Boundary terms in a cluster bound for the two-orbital Kanamori model on the honeycomb lattice with second-neighbour bonds at n = 2

Spin-½ electrons move on an infinite two-dimensional lattice with sites A and B in each cell. Each site i also has a second orbital, labelled i′. Each cell's bonds, with the far end's cell offset in brackets, are of two types:
  α (first neighbours): A–B, B–A(1,0), B–A(0,1), with t = 1, t′ = 0.2
  β (second neighbours): A–A(1,0), B–B(1,0), A–A(0,1), B–B(0,1), A–A(1,−1), B–B(1,−1), with t = −0.5, t′ = −0.1
Each site has nine bonds.

  H = Σ_bonds [−t T_ij − t′ T_i′j′] + Σ_sites [U d_i + U₂ d_i′ + U′ n_i n_i′ − J_H(2 S_i·S_i′ + (1/2) n_i n_i′ − P_ii′)],

with T_ij = Σ_σ (c†_iσ c_jσ + h.c.), n_i = n_i↑ + n_i↓, d_i = n_i↑ n_i↓, S_i the spin at i and P_ij = c†_i↑ c†_i↓ c_j↓ c_j↑ + h.c. Here U = 4, U₂ = 4, U′ = 2 and J_H = 1. There are n = 2 electrons per site, or 4 per cell, and e is the ground-state energy per site.

Take the cluster A00 B00 A01, with sites numbered 1 to 3 in that order. Sites are named by position, so B10 is site B of cell (1,0). Which equalities between the means of equivalent operators raise its lower bound on e most, starting from equal weights?

Bounds are rounded outwards (lower ones down, upper ones up). Gaps and percentages come from the printed numbers.

Averaging a ground state over the lattice's symmetries keeps its energy and gives equivalent terms equal means. All sites are equivalent. So if a cluster operator h has the same total coefficient, for each type of term, as one cell of H − μ Σ (n_i + n_i′), then 2e − 4μ = ⟨h⟩, which is at least the lowest level λ of h over all sectors of particle number and Sᶻ. Each bound has its own best μ, and a cluster's means refer to a mixture of the lowest states of h with the right density. The cluster has the bonds α 12 23, β 13. Equal weights give
  h = −1.5(T_12 + T_23) − 0.3(T_1′2′ + T_2′3′) + 3 T_13 + 0.6 T_1′3′ + (8/3)(d_1 + d_1′ + d_2 + d_2′ + d_3 + d_3′) + (n_1 n_1′ + n_2 n_2′ + n_3 n_3′) − (4/3)(S_1·S_1′ + S_2·S_2′ + S_3·S_3′) + (2/3)(P_11′ + P_22′ + P_33′) − μ[(2/3)(n_1 + n_1′ + n_2 + n_2′ + n_3 + n_3′)],
and e ≥ −1.7929 at μ ≈ 3.03. The largest sector has 400 states. Some of the means that should agree are (uncertified)
  d_1 0.230, d_2 0.002;
  d_1′ 0.074, d_2′ 0.002;
  n_1 n_1′ 1.045, n_2 n_2′ 0.869;
  S_1·S_1′ 0.065, S_2·S_2′ 0.215;
  n_1 1.059, n_2 0.882;
  n_1′ 1.007, n_2′ 0.986.

Upper bounds come from trial states. Uncorrelated sites, filled at random so as to minimize just the on-site terms, have energy 1. A Hartree–Fock state (local spins up to 0.49 per orbital, hardly any net spin) gives e ≤ 0.4277. Separate strips holding 4/9 of the bonds, in matrix-product states of bond dimension 50, give e ≤ 0.5404. A gap is the distance from a lower bound to 0.4277, relative to the energy 1 − 0.4277 = 0.5723 gained over the uncorrelated sites.

If operators F and G are equivalent in the lattice, a multiple of F − G may be added to h, and the best one forces ⟨F⟩ = ⟨G⟩. Below, operators are averaged over the permutations generated by (1 3). We write X_ij = Σ_σ (c†_iσ c_jσ + h.c.) n_i,−σ and S_ij = ½ c†_i σ c_j + h.c. (σ being the Pauli matrices). For the five types of operator whose means disagree most, among simple ones on up to three orbitals, imposing just the most violated relation gives
  X_12 − X_21, with mean 0.235: e ≥ −1.6735;
  d_1 − d_2, with mean 0.228: e ≥ −1.6878;
  n_2′ d_1 − n_1′ d_2, with mean 0.225: e ≥ −1.7179;
  n_1′ d_1 − n_2′ d_2, with mean 0.218: e ≥ −1.6643;
  n_1 − n_2, with mean 0.177: e ≥ −1.7257.
Each step below makes such trials and keeps the best, reoptimizing all coefficients. An arrow is a translation, and ~ another symmetry.
step | F | G | their sites | ⟨F⟩, ⟨G⟩ before | both after | lower bound | its rise as a share of the starting gap
1 | n_1′ d_1 | n_2′ d_2 | A00 ~ B00 | 0.220, 0.002 | 0.184 | −1.6643 | 5.8%
2 | n_2 n_2′ | n_1 n_1′ | B00 ~ A00 | 1.064, 0.895 | 0.921 | −1.6190 | 2.0%
3 | n_1′ S_2·S_2′ | n_2′ S_1·S_1′ | A00 B00 ~ B00 A00 | 0.111, 0.044 | 0.053 | −1.5806 | 1.7%
4 | n_2 | n_1 | B00 ~ A00 | 1.236, 1.130 | 1.118 | −1.5677 | 0.6%
5 | n_1 d_1′ | n_2 d_2′ | A00 ~ B00 | 0.048, 0.001 | 0.029 | −1.5441 | 1.1%
6 | X_12 | X_21 | A00 B00 ~ B00 A00 | 0.469, 0.390 | 0.485 | −1.5346 | 0.4%
7 | n_1 n_1′ n_2′ | n_1′ n_2 n_2′ | A00 B00 ~ A00 B00 | 0.754, 0.660 | 0.758 | −1.5201 | 0.7%
8 | S_2′·S_12 | S_1′·S_12 | B00 A00 ~ A00 B00 | 0.040, 0.016 | 0.025 | −1.5173 | 0.1%
9 | S_2·S_1′2′ | S_1·S_1′2′ | B00 A00 ~ A00 B00 | 0.023, 0.004 | 0.011 | −1.5150 | 0.1%

At step 3 the largest mismatch, 0.109 between n_2 and n_1, would have gained 0.0146, against 0.0384 for the one kept. Steps 1, 3, 5, 6, 7, 8 and 9 bring in operators that h did not contain. Rounded to three decimals, the final certificate, at μ = 2.295, adds to h
  1.715(n_1′ d_1 − n_2′ d_2) + 0.684(n_2 n_2′ − n_1 n_1′) + 0.965(n_1′ S_2·S_2′ − n_2′ S_1·S_1′) + 1.153(n_2 − n_1) + 1.372(n_1 d_1′ − n_2 d_2′) + 0.795(X_12 − X_21) + 0.631(n_1 n_1′ n_2′ − n_1′ n_2 n_2′) + 0.487(S_2′·S_12 − S_1′·S_12) + 0.467(S_2·S_1′2′ − S_1·S_1′2′).
With 0, 1, 2, … electrons the lowest levels are about 0.00, −5.11, −9.10, −10.76, −11.93, −12.210, −12.210, −12.210, −12.209, −10.00, −6.81, 0.68, 9.64. The proved minimum gives e ≥ [−12.2103 + 2.295 × 4]/2 ≥ −1.5152. A separate certificate, not shown, has less rounded coefficients, and its own minimum over all particle numbers gives −1.5150.

Optimizing the weights of H's terms imposes 7 relations and gives −1.5327. Whole families (on any orbitals, primed or not), with Y_ij = Σ_σ (c†_iσ c_jσ + h.c.)(n_i,−σ − n_j,−σ)² and R_kij = c†_k↑ c†_k↓ (c_i↓ c_j↑ + c_j↓ c_i↑) + h.c., add to that:
family | more relations | lower bound | share of that gap closed
+ n_i d_j | 6 | −1.5064 | 1.3%
+ X_ij | 6 | −1.5173 | 0.8%
+ n_i n_j | 1 | −1.5258 | 0.4%
+ S_k·S_ij | 6 | −1.5259 | 0.3%
+ n_k n_i n_j | 2 | −1.5261 | 0.3%
+ d_k S_i·S_j | 6 | −1.5269 | 0.3%
+ n_k S_i·S_j | 6 | −1.5269 | 0.3%
+ d_i d_j | 2 | −1.5270 | 0.3%
+ d_k T_ij | 6 | −1.5290 | 0.2%
+ n_k T_ij | 6 | −1.5292 | 0.2%
+ S_i·S_j | 1 | −1.5311 | 0.1%
+ the families on up to two orbitals together | 21 | −1.5018 | 1.6%
+ the families on up to three orbitals together | 59 | −1.4940 | 2.0%
The first eight families' largest mismatches at the optimized weights are n_2′ d_1 0.230 against n_1′ d_2 0.187; X_12 0.498 against X_21 0.421; n_1 n_2′ 0.976 against n_1′ n_2 0.922; S_2′·S_12 0.048 against S_1′·S_12 0.006; n_1 n_2 n_2′ 0.999 against n_1 n_1′ n_2 0.938; d_2 S_1′·S_2′ 0.013 against d_1 S_1′·S_2′ 0.004; n_2 S_1·S_2′ 0.001 against n_1 S_1′·S_2 −0.012; d_1 d_2′ 0.008 against d_1′ d_2 0.0004.
The families R_kij, T_ij, P_ij and Y_ij, with eleven relations in all, gain next to nothing alone and have no row. The last row took 2 s from a warm start, and the nine chosen relations reach 93% of its gain over their starting point.

The gap 1.9217 of the best bound splits among the terms of H by the difference of their uncertified means:
term | coefficient per site | mean in the bound | in the best trial state | part of the gap
d_i | 4 | 0.2888 | 0.0900 | −0.795
d_i′ | 4 | 0.0241 | 0.0051 | −0.076
n_i n_i′ | 1.5 | 0.9370 | 1.0000 | 0.095
S_i·S_i′ | −2 | 0.0609 | 0.1979 | −0.274
P_ii′ | 1 | −0.0242 | 0.0000 | 0.024
T_ij on α bonds | −1.5 | 0.8435 | 0.6717 | 0.258
T_i′j′ on α bonds | −0.3 | 0.4421 | 0.1652 | 0.083
T_ij on β bonds | 1.5 | −1.5778 | 0.0000 | 2.367
T_i′j′ on β bonds | 0.3 | −0.8016 | 0.0000 | 0.240

Result: −1.4940 ≤ e ≤ 0.4277, a gap of 336%. The lower bound comes from adding the families on up to three orbitals together, by a separate certificate that is not shown.